Bottom of the lowest band, from local energies, in a face-centred cubic lattice with space group Fd3̄m

A particle in the infinite continuum has H = −∇² + V, where

V = 2 C₁
C₁ = sin(x + y) sin z + cos(x − y) cos z

Lengths are in units of a/2π and energies of (2πħ/a)²/2m, for a cube of side a. Reciprocal vectors G = (h, j, l) have integer entries that are all even or all odd, and |G|² = h² + j² + l². Bound the least energy E₀, which is measured from V's mean. “+ cyclic” adds the two images, under x → y → z → x, of all the terms before it in its sum.

Bounds are rounded outwards (lower ones down, upper ones up). Percentages come from the printed numbers.

Term by term V ≥ −(2×2) = −4, and subdividing the cell proves V ≥ v = −2.83. To improve on E₀ ≥ −2.83, write H = (∇ + ∇S)†·(∇ + ∇S) + ε, with S real and periodic. Here ε = V + ∇²S − |∇S|² is the local energy of exp(−S). The first term is nonnegative and annihilates exp(−S), so min ε ≤ E₀ ≤ max ε (Barta).

Build S from C₁. Each symmetrized wave C below has −∇²C = tC, so its coefficient in ∇Cᵢ·∇Cⱼ is that in CᵢCⱼ times (tᵢ + tⱼ − t)/2.

wave | t | size at most
C₁ | 3 | 2
C₂ = cos(2x + 2y) − cos(2x − 2y) + cyclic | 8 | 6
C₃ = cos 2x cos 2y cos 2z | 12 | 1

C₁² = 1/2 − (1/4) C₂ + (1/2) C₃, so |∇C₁|² = 3/2 + (1/4) C₂ − (3/2) C₃

For S = s₁C₁, ε has mean −1.5 s₁², and its terms include C₁ times 2 − 3 s₁.

The coefficient 2/3 would make ∇²S cancel V. Tuned for a term-by-term estimate, S = 0.66 C₁ gives
ε = −0.6534 + 0.02 C₁ − 0.1089 C₂ + 0.6534 C₃.
The waves add up to at most 1.3468 in size, so E₀ ≥ −2.001.

Tuned for the true minimum, S = 0.49 C₁ gives
ε = −0.36015 + 0.53 C₁ − 0.060025 C₂ + 0.36015 C₃.
Subdivision proves −0.899 ≤ ε ≤ 0.75 everywhere.

Since min ε is concave in S, it can be maximized numerically, and then proved by subdivision. The listed waves join S in order of their terms' sizes in the last ε above. The shortfall is measured from the upper end of −0.589671 ≤ E₀ ≤ −0.589670, which Ritz's method and a Schur complement give in 934 fully symmetric functions (the ground state is positive, so it has that symmetry).

waves in S | rounded coefficient of C₁ | E₀ ≥ | relative shortfall | time
C₁ | 0.49 | −0.899 | 52% | 72 ms
+ C₂, C₃ | 0.59 | −0.640 | 8.5% | 1.8 s
+ 3 more from the previous row's ε | 0.61 | −0.601 | 1.9% | 0.6 s
+ 6 more from the previous row's ε | 0.62 | −0.5919 | 0.38% | 0.9 s
+ 12 more from the previous row's ε | 0.62 | −0.58990 | 0.039% | 1.5 s

Second-order perturbation theory gives −2²×(1/2)/3 ≈ −0.6667, which is provably too low, by about 13% of |E₀|.

Scale V by λ, and compare the first row's bound and relative shortfall with those of the Schur complement on the 2 functions of least t, which lowers λV among the rest to a floor proved afresh for each λ. Barta's bounds use the unrounded coefficients.

λ | E₀ at most | floor of λV | rounded coefficient in S | Barta | Schur
0.25 | −0.041277 | −0.708 | 0.16 | −0.0791 (92%) | −0.041294 (0.041%)
1 | −0.589670 | −2.83 | 0.49 | −0.899 (52%) | −0.603 (2.3%)
4 | −5.34 | −11.4 | 1.2 | −6.41 (20%) | −7.54 (41%)
16 | −31.7 | −45.3 | 2.6 | −34.1 (7.6%) | −48.0 (51%)

Barta's bound is the higher only at λ = 4 and 16.